Dicke model of 2 qubits

N = 2 qubits with Pauli matrices X, Y, Z couple to an untruncated mode through q = a + a† and y = ΣXᵢ/√N. In units of a's quantum,
H = a†a + 0.25ΣZᵢ + 0.2qy.
Enclose the ground energy E over all spin sectors, and ⟨q²⟩.

Bounds and percentage ranges are rounded outwards (lower ends down, upper ends up), and product states' energies are rounded up. Gaps and percentage errors come from the printed numbers.

With |A|² = A†A, a†a = |a − a†|²/4 + q²/4 − 1/2, so the commuting coordinates x = (q, y) have the potential xᵀKx/4, with K = [1, 0.4; 0.4, 0]. The qubits' splitting is Δ = 0.5. If their total spin were an oscillator (Holstein–Primakoff), the squared frequencies would be the eigenvalues of diag(1, 0.5)(K + diag(0, 0.5)), so z² − 1.25z + 0.17 = 0 and z ≈ 0.155, 1.09. The unrounded roots estimate E as (Σ√z − 1.5)/2 − 0.5 ≈ −0.52982. A product state with ⟨X⟩ = 0, and each mode in its best Gaussian state, gives E ≤ −0.50000. Ritz's method on 243 permutation-symmetric states about it gives E ≤ −0.52814, a gain of C ≈ 0.0281.

From below, subtract |A|²/4 for one operator A on each mode and each qubit, as if the ground state were a Gaussian in x.
For a: A = (a − a†) + 0.982q + 0.275y. Its commutator leaves (0.982 − 1)/2 = −0.009.
For a qubit: A = −icY + 0.742(X − y/√2) + (0.188q + 0.688y)/√2. Its own X has the weight 0.742 + (0.688 − 0.742)/2 = 0.715, so c = 0.5/0.715 ≈ 0.69930 makes the commutator supply 0.25Z. In the sum over the group, Σ(X − y/√N)² = N − y² and its cross terms cancel, so the group costs 2(c² + 0.742²)/4 ≤ 0.5198.
Let W's rows be the linear forms in x that end each A. What is left of K is
K + diag(0, 0.742²) − WᵀW = [0.000332, 0.000606; 0.000606, 0.001595].
That is positive semidefinite, with the nonzero pivots 3.3e-4, 4.9e-4, so E ≥ −0.009 − 0.5198 = −0.5288.

With more digits, and with parts of W left out:
restriction | lower bound | gap/C | time
no x in the mode's A (adiabatic) | −1.001 | 17 | 9 ms
W diagonal | −0.723 | 6.9 | 8 ms
no q in the qubits' A | −0.542 | 0.49 | 8 ms
no y in the mode's A | −0.581 | 1.9 | 8 ms
no restriction | −0.52837 | 0.0082 | 9 ms
The oscillator estimate is too low by 5.1% to 6.0% of C.

Re-optimized squares give H + 0.01q² ≥ −0.51748 and H − 0.01q² ≥ −0.53954. Subtracting E ≤ −0.52814 and dividing shows 1.066 ≤ ⟨q²⟩ ≤ 1.14 in the ground state, where a's vacuum has 1.

With one thing changed, and C taken afresh in each row:
change | product state's ⟨X⟩ | its energy | oscillator estimate | E | gap/C
mode–qubit couplings × 0.25 | 0 | −0.5000000 | −0.5016770 | [−0.5016731, −0.5016722] | 5.4e-4
× 0.5 | 0 | −0.500000 | −0.506837 | [−0.506768, −0.506756] | 0.0018
× 0.75 | 0 | −0.500000 | −0.515912 | [−0.515521, −0.515459] | 0.0040
× 1.5 | 0 | −0.5000 | −0.5831 | [−0.5694, −0.5677] | 0.025
× 2 | 0.624 | −0.5153 | unstable | [−0.6398, −0.6325] | 0.062
each N × 4 | 0 | −2.000000 | −2.029823 | [−2.029419, −2.029339] | 0.0027
each N × 20 | 0 | −10.000000 | −10.029823 | [−10.029740, −10.029721] | 6.4e-4